Sum-rule bounds on the polarizability of trans-HSiSH

HSiSH is a chain H–Si–S–H′ with dihedral angle τ (0° is cis), with z pointing from Si to S and H in the yz plane on the +y side. It has Si–H = 1.53 Å, Si–S = 2.15 Å, S–H′ = 1.36 Å, ∠HSiS = 90°, ∠H′SSi = 98° and τ = 180°. Ĥ is the Coulomb Hamiltonian of 8 electrons (24 more are frozen) in 8 orbitals: 11a′² 12a′² 3a″² 13a′² of Hartree–Fock (RHF) in aug-cc-pVDZ, and the 4 virtual combinations spanning their coupled response to an electric field along z. Its rounded integrals define a finite-basis problem, not the continuum one. Energies are in Eh, with totals counted from E(RHF) = −687.616 Eh. The Fock levels are 11a′ −0.528 (61% on S), 12a′ −0.458 (42% on S), 3a″ −0.398 (91% on S), 13a′ −0.342 (71% on Si), v₁ 0.066, v₂ 0.122, v₃ 0.215 and v₄ 0.302. Percentages are uncertified weights of orbitals on atoms and, below, of vectors in excitations i → a of the RHF determinant (only the largest are listed).

ψ is the lowest of 924 ¹A′ states (in Cs). An excited state n, at ω above it, has strength s = |⟨n|Z|ψ⟩|², where Z sums the electrons' coordinates. Bound α_zz = 2Σs/ω in atomic units, from the sums m_k = Σsωᵏ, which are expectation values in ψ, and a sharp floor under ω. Bounds are rounded outwards. Widths are taken from the printed bounds; other table entries, intermediate steps and diagnostics use unrounded values.

Z takes ψ into 923 excited ¹A′ states, as 34% 13a′ → v₂, 20% 3a″ → v₁ and 18% 12a′ → v₂. The lowest (62% 3a″ → v₁) has ω ≥ Δ = 0.241. Both ψ and Δ come from an untimed diagonalization, and are then verified. The sums are m₀ = 11.6872, m₁ = 4.26678, m₂ = 1.65576 and m₃ = 0.692563. Putting every ω at Δ gives Unsöld's α_zz ≤ 2m₀/Δ = 23.374/0.241 ≈ 97.0. The mean is a₁ = m₁/m₀ = 0.36508, so by convexity α_zz ≥ 23.374/0.36508 ≈ 64.0. With the variance b₁² = m₂/m₀ − a₁² ≈ 0.00839, the worst case is a 2×2 matrix with elements a₁, b₁ and a* that has one level at Δ. That needs a* = 0.241 + 0.00839/(0.36508 − 0.241) ≈ 0.3086, so α_zz ≤ 23.374/(0.36508 − 0.00839/0.3086) ≈ 69.2. From m₃ the true element is a₂ ≈ 0.5333, and 23.374/(0.36508 − 0.00839/0.5333) ≈ 66.9 is a lower bound again. In general the sums through m_2k fix k Lanczos steps, and α_zz = 2m₀/(a₁ − b₁²/(a₂ − b₂²/…)). As the derivatives of 1/ω alternate in sign, this is too low when cut off after a_k (Gauss), and too high when closed by the a* that puts a pole at Δ (Radau):
k | a_k | b_k | a* | α_zz ≥ | ≤ | width/middle
1 | 0.3651 | 0.09159 | 0.3086 | 64.0 | 69.2 | 7.8%
2 | 0.5333 | 0.3136 | 0.6786 | 66.9 | 68.1 | 1.8%
3 | 1.147 | 0.4054 | 0.5922 | 67.49 | 67.73 | 0.35%
4 | 1.291 | 0.6706 | 0.8841 | 67.580 | 67.656 | 0.11%
5 | 1.468 | 0.6429 | 0.9492 | 67.614 | 67.638 | 0.035%
6 | 1.850 | 0.7054 | 0.7931 | 67.6231 | 67.6299 | 0.010%

The 6 steps take 8 ms. At k = 2, Gauss puts the rounded strengths 9.80 at 0.325 and 1.89 at 0.574, and Radau 3.09 at 0.241, 8.47 at 0.402 and 0.12 at 0.934. The uncertified spectrum's main lines are 3.76 at 0.267 (61% 13a′ → v₂), 3.92 at 0.373 (71% 12a′ → v₂) and 1.03 at 0.418 (47% 11a′ → v₂). Radau's pole at Δ gives 38% of its bound, but the real level only 0.014% of α_zz. The upper side has 37% of the unrounded slack. The oscillator strengths sum to 2m₁ = 8.53, against 8 active electrons, and Kirkwood's continuum formula 4m₀²/8 = 68.30 is no lower bound here: it exceeds the upper one.

For comparison, coupled Hartree–Fock with all electrons and all of aug-cc-pVDZ gives α_zz = 68.4 (uncertified). At a frequency ν < 0.241, 2/ω becomes 1/(ω − ν) + 1/(ω + ν). At k = 6, the ν² coefficient of α_zz lies in [652.9, 654.9], and α_zz(ν) in:
ν | k = 1 | k = 2 | k = 6
0.072 | [66.6, 73.6] | [70.1, 72.0] | [71.217, 71.239]
0.14 | [75.0, 90.7] | [81.0, 87.0] | [84.13, 84.33]
0.22 | [100, 253] | [119, 215] | [144, 163]

Changing Si–S from 2.15 Å, with new orbitals:
Si–S | Δ | m₀ | a₁ | b₁ | α_zz at k = 1 | at k = 6
1.90 Å | 0.268 | 10.85 | 0.3802 | 0.0916 | [57.0, 61.1] | [60.1351, 60.1391]
2.50 Å | 0.213 | 12.45 | 0.3246 | 0.0976 | [76.7, 85.2] | [81.905, 81.922]

So α_zz rises at each step from 1.90 Å to 2.50 Å.